Magnetization steps of spins 1/2 on a decagonal antiprism

All 20 sites have spin s = 1/2. H = Σ J Sᵢ·Sⱼ over 40 bonds:
J = 1 on the path 1–2–…–20, 1–10, 1–11, 1–12, 2–12, 2–13, 3–13, 3–14, 4–14, 4–15, 5–15, 5–16, 6–16, 6–17, 7–17, 7–18, 8–18, 8–19, 9–19, 9–20, 10–20, 11–20
Bound the lowest energy E(S) of each total spin. With M the total Sᶻ, which M are provably the ground state's in H − hM?

Bounds on E(S) are rounded outwards (lower ones down, upper ones up), and the largest ε is rounded up. Gaps, steps and percentages come from the printed numbers.

The polarized state has E(10) = 40×0.25 = 10. A magnon Σ uᵢS⁻ᵢ lowers this by ε if εuᵢ = Σⱼ J sⱼ(uᵢ − uⱼ). Here Σⱼ J sⱼ is 2 on every site, which leads to ε(ε − 2)(ε − 5/2)⁴(ε − 3)²(ε² − 4ε + 11/4)²(ε⁴ − 7ε³ + (33/2)ε² − (57/4)ε + 41/16)² = 0. The largest ε is the top root of ε² − 4ε + 11/4, just under 3.1181 (2-fold). Magnons are bosons whose hard cores and SᶻSᶻ repulsion (J > 0) only raise the energy, so E(10 − k) ≥ 10 − 3.1181k, and ε is the saturation field.

For S = 3, split H − M into solvable pieces and their symmetry images, whose minima add up to a lower bound. S(A) sums the spins on the sites A, and a ⊗ b → c gives the sizes of two spins and of their sum. M′ is a piece's own M:
  0.5 S₁·S₂ − 0.5M′ is least at 1/2 ⊗ 1/2 → 0: 0.5×(−0.75) − 0.5×0 = −0.375 [20 images]
  0.25 S(1,2,12)² is least at spin 1/2: 0.25×0.75 = 0.1875 [20 images]
Bonds in several pieces get their full J: 2×0.5 = 1 on 1–2, 1–11 (and bonds equivalent by symmetry). The pieces' fields total 2×0.5 = 1 on every site. Subtract the squares' s(s+1) terms, 11.25. The sum is −20×0.375 + 20×0.1875 − 11.25 = −15, so at M = S, E(S) ≥ −15 + S.

A moment bound minimizes ⟨H⟩ requiring only ⟨O†O⟩ ≥ 0 for spin polynomials O of a given degree (at degree 3, scalars and vectors on connected sites), and that S² acts as S(S+1) in the moments used. From degree 2 it also uses two facts about a sector's lowest state: ⟨[H, Sᵢ·Sⱼ×Sₖ]⟩ = 0, and ⟨[O, [H, O]]⟩ ≥ 0 for O = Σ c Sᵢ·Sⱼ. At S = 3 the sizes are 10 (<0.1 s), 440 (1 s) and 1321 (5 s) moments. Certified bounds on E(S), with the pieces retuned for each S:
S | multiplets | magnons ≥ | pieces ≥ | degree 1 ≥ | degree 2 ≥ | degree 3 ≥ | trial ≤
9 | 19 | 6.881 | 6.750 | −2.740 | 6.703 | 6.873 | 6.882
8 | 170 | 3.763 | 3.500 | −5.546 | 3.490 | 3.775 | 3.853
7 | 950 | 0.645 | 0.250 | −8.041 | 0.521 | 0.856 | 1.035
6 | 3705 | −2.473 | −3.000 | −10.223 | −2.146 | −1.793 | −1.514
5 | 10,659 | −5.591 | −6.250 | −12.094 | −4.477 | −4.137 | −3.759
4 | 23,256 | −8.709 | −9.500 | −13.653 | −6.436 | −6.155 | −5.775
3 | 38,760 | −11.827 | −12.000 | −14.900 | −8.013 | −7.774 | −7.265
2 | 48,450 | −14.945 | −12.500 | −15.836 | −9.155 | −8.915 | −8.590
1 | 41,990 | −18.063 | −12.500 | −16.459 | −9.814 | −9.590 | −9.230
0 | 16,796 | −21.181 | −12.500 | −16.771 | −10.071 | −9.867 | −9.744

Relative to the spectrum's width, about 10 + 9.744 = 19.744, the worst gaps to the trial energies are 58% for magnons (at S = 0), 24% for pieces (at S = 3), 49% for degree 1 (at S = 9), 3.8% for degree 2 (at S = 3) and 2.6% for degree 3 (at S = 3).

M = S is lowest wherever its trial energy − hS is below the lower bound − hS′ of every other spin S′. That proves these steps below saturation:
  M = 0 between h = 0 and −9.59 + 9.744 = 0.154
  M = 8 between h = 3.853 − 0.856 = 2.997 and 6.881 − 3.853 = 3.028
  M = 9 between h = 6.882 − 3.775 = 3.107 and 10 − 6.882 = 3.118
The widest of these, at M = 0, spans 4.9% of the saturation field. The table leaves M = 1, 2, 3, 4, 5, 6 and 7 undecided.